An SU(N) antiferromagnet on a graph of six sites and nine bonds

Each site has one of N colours A, B, …, and Pᵢⱼ swaps two sites. Enclose the lowest eigenvalue E₀ of
  (a) H = P₁₂ + P₁₃ + 4P₂₄ + 4P₃₄ + P₃₅ + 4P₃₆ + P₄₅ + P₄₆ + P₅₆, with N = 4
  (b) H = 4P₁₂ + 2P₁₃ + 2P₂₄ + 2P₃₄ + 2P₃₅ + P₃₆ + 2P₄₅ + P₄₆ + 2P₅₆, with N = 3
  (c) H = 4P₁₂ + P₁₃ + P₂₄ + 3P₃₄ + 3P₃₅ + 3P₃₆ + 3P₄₅ + 3P₄₆ + 3P₅₆, with N = 3
  (d) H = P₁₂ + P₁₃ + P₂₄ + 4P₃₄ + P₃₅ + P₃₆ + 4P₄₅ + 4P₄₆ + 4P₅₆, with N = 4

Bounds are rounded outwards (lower ones down, upper ones up). Percentages come from the rounded numbers as printed.

(a) Each swap is ±1, so E₀ ≥ −18. A group of sites is classified by Young diagrams of at most N rows, written by their row lengths. The sum of the swaps of a new site with the group equals the content of the new box, its column minus its row (Jucys and Murphy). Too few colours forbid the lowest contents. Split H into the left sides of
  P₁₃ + P₃₄ + P₃₅ + P₃₆ ≥ −3: site 3's box has content at least 1 − N = −3
  P₂₄ + P₃₄ + P₄₅ + P₄₆ ≥ −3: site 4's box has content at least −3
  P₁₂ + 3P₂₄ + 2P₃₄ + 3P₃₆ + P₅₆ ≥ −10
The shared terms add up: 3 + 1 = 4 for P₂₄, P₃₆; 2 + 1 + 1 = 4 for P₃₄. So E₀ ≥ −16.

For an upper bound, take the antisymmetric states of colours AC on sites 1 and 2; ABCD on sites 3, 4, 5 and 6. A swap is −1 within a group, and between groups its mean is the chance that the two colours agree. So ⟨H⟩ = −1 + 1/4 + 4·(1/4) + 4·(−1) − 1 + 4·(−1) − 1 − 1 − 1 = −47/4 = −11.75.

Hence −16 ≤ E₀ ≤ −11.75, a gap of 26% of the trial energy's depth below the spectrum's mean (at 9/2). Numerically (uncertified) E₀ ≈ −13.7205, so the lower bound has 54% of the slack.

(b) Each swap is ±1, so E₀ ≥ −18. The swaps of two new sites with a group add up to their two contents minus their own swap, which must be 1 if their boxes share a row and −1 if they share a column. Split H into the left sides of
  2(P₁₂ + P₁₃ + P₂₄ + P₃₄) ≥ −4: adding 1 and 4 to {2, 3} gives at least 1 − 2 − 1 from (1, 1), −1 + 0 − 1 from (2)
  (1/2)(P₃₅ + P₃₆ + P₄₅ + P₄₆) ≥ −1: adding 3 and 4 to {5, 6} gives at least 1 − 2 − 1 from (1, 1), −1 + 0 − 1 from (2)
  (3/2)(P₃₅ + P₄₅ + P₅₆) ≥ −3: site 5's box has content at least −2
  (1/2)(P₃₆ + P₄₆ + P₅₆) ≥ −1: site 6's box has content at least −2
  2P₁₂ ≥ −2
Here 2 + 2 = 4 for P₁₂; 1/2 + 3/2 = 2 for P₃₅, P₄₅; 1/2 + 1/2 = 1 for P₃₆, P₄₆; 3/2 + 1/2 = 2 for P₅₆. So E₀ ≥ −11.

For an upper bound, take the antisymmetric states of colours ABC on sites 1, 2 and 3; ABC on sites 4, 5 and 6. So ⟨H⟩ = 4·(−1) + 2·(−1) + 2·(1/3) + 2·(1/3) + 2·(1/3) + 1/3 + 2·(−1) − 1 + 2·(−1) = −26/3 ≤ −8.6666.

Hence −11 ≤ E₀ ≤ −8.6666, a gap of 16% of the trial energy's depth below the spectrum's mean (at 6). Numerically E₀ ≈ −9.3852, so the lower bound has 69% of the slack.

(c) Each swap is ±1, so E₀ ≥ −24. All the swaps within a group add up to the sum of its contents. Split H into the left sides of
  P₁₂ + P₁₃ + P₂₄ + P₃₄ ≥ −2: adding 1 and 4 to {2, 3} gives at least 1 − 2 − 1 from (1, 1), −1 + 0 − 1 from (2)
  (1/2)(P₃₅ + P₃₆ + P₄₅ + P₄₆) ≥ −1: adding 3 and 4 to {5, 6} gives at least 1 − 2 − 1 from (1, 1), −1 + 0 − 1 from (2)
  (1/2)(P₃₅ + P₄₅ + P₅₆) ≥ −1: site 5's box has content at least −2
  (1/2)(P₃₆ + P₄₆ + P₅₆) ≥ −1: site 6's box has content at least −2
  2(P₃₄ + P₃₅ + P₃₆ + P₄₅ + P₄₆ + P₅₆) ≥ −4: the narrowest diagram has contents 0, −1, −2, 1
  3P₁₂ ≥ −3
Here 3 + 1 = 4 for P₁₂; 1 + 2 = 3 for P₃₄; 1/2 + 1/2 + 2 = 3 for P₃₅, P₃₆, P₄₅, P₄₆, P₅₆. So E₀ ≥ −12.

For an upper bound, take the antisymmetric states of colours ABC on sites 1, 2 and 3; ABC on sites 4, 5 and 6. So ⟨H⟩ = 4·(−1) − 1 + 1/3 + 3·(1/3) + 3·(1/3) + 3·(1/3) + 3·(−1) + 3·(−1) + 3·(−1) = −32/3 ≤ −10.6666.

Hence −12 ≤ E₀ ≤ −10.6666, a gap of 7.1% of the trial energy's depth below the spectrum's mean (at 8). Numerically E₀ ≈ −11.0711, so the lower bound has 70% of the slack.

(d) Each swap is ±1, so E₀ ≥ −21. Split H into the left sides of
  P₁₃ + P₃₄ + P₃₅ + P₃₆ ≥ −3: site 3's box has content at least −3
  P₂₄ + P₃₄ + P₄₅ + P₄₆ ≥ −3: site 4's box has content at least −3
  P₁₂ + 2P₃₄ + 3P₄₅ + 3P₄₆ + 4P₅₆ ≥ −13
Here 2 + 1 + 1 = 4 for P₃₄; 3 + 1 = 4 for P₄₅, P₄₆. So E₀ ≥ −19.

For an upper bound, take the antisymmetric states of colours AB on sites 1 and 2; ABCD on sites 3, 4, 5 and 6. So ⟨H⟩ = −1 + 1/4 + 1/4 + 4·(−1) − 1 − 1 + 4·(−1) + 4·(−1) + 4·(−1) = −37/2 = −18.5.

Hence −19 ≤ E₀ ≤ −18.5, a gap of 2.1% of the trial energy's depth below the spectrum's mean (at 21/4). Numerically E₀ ≈ −18.6768, so the lower bound has 65% of the slack.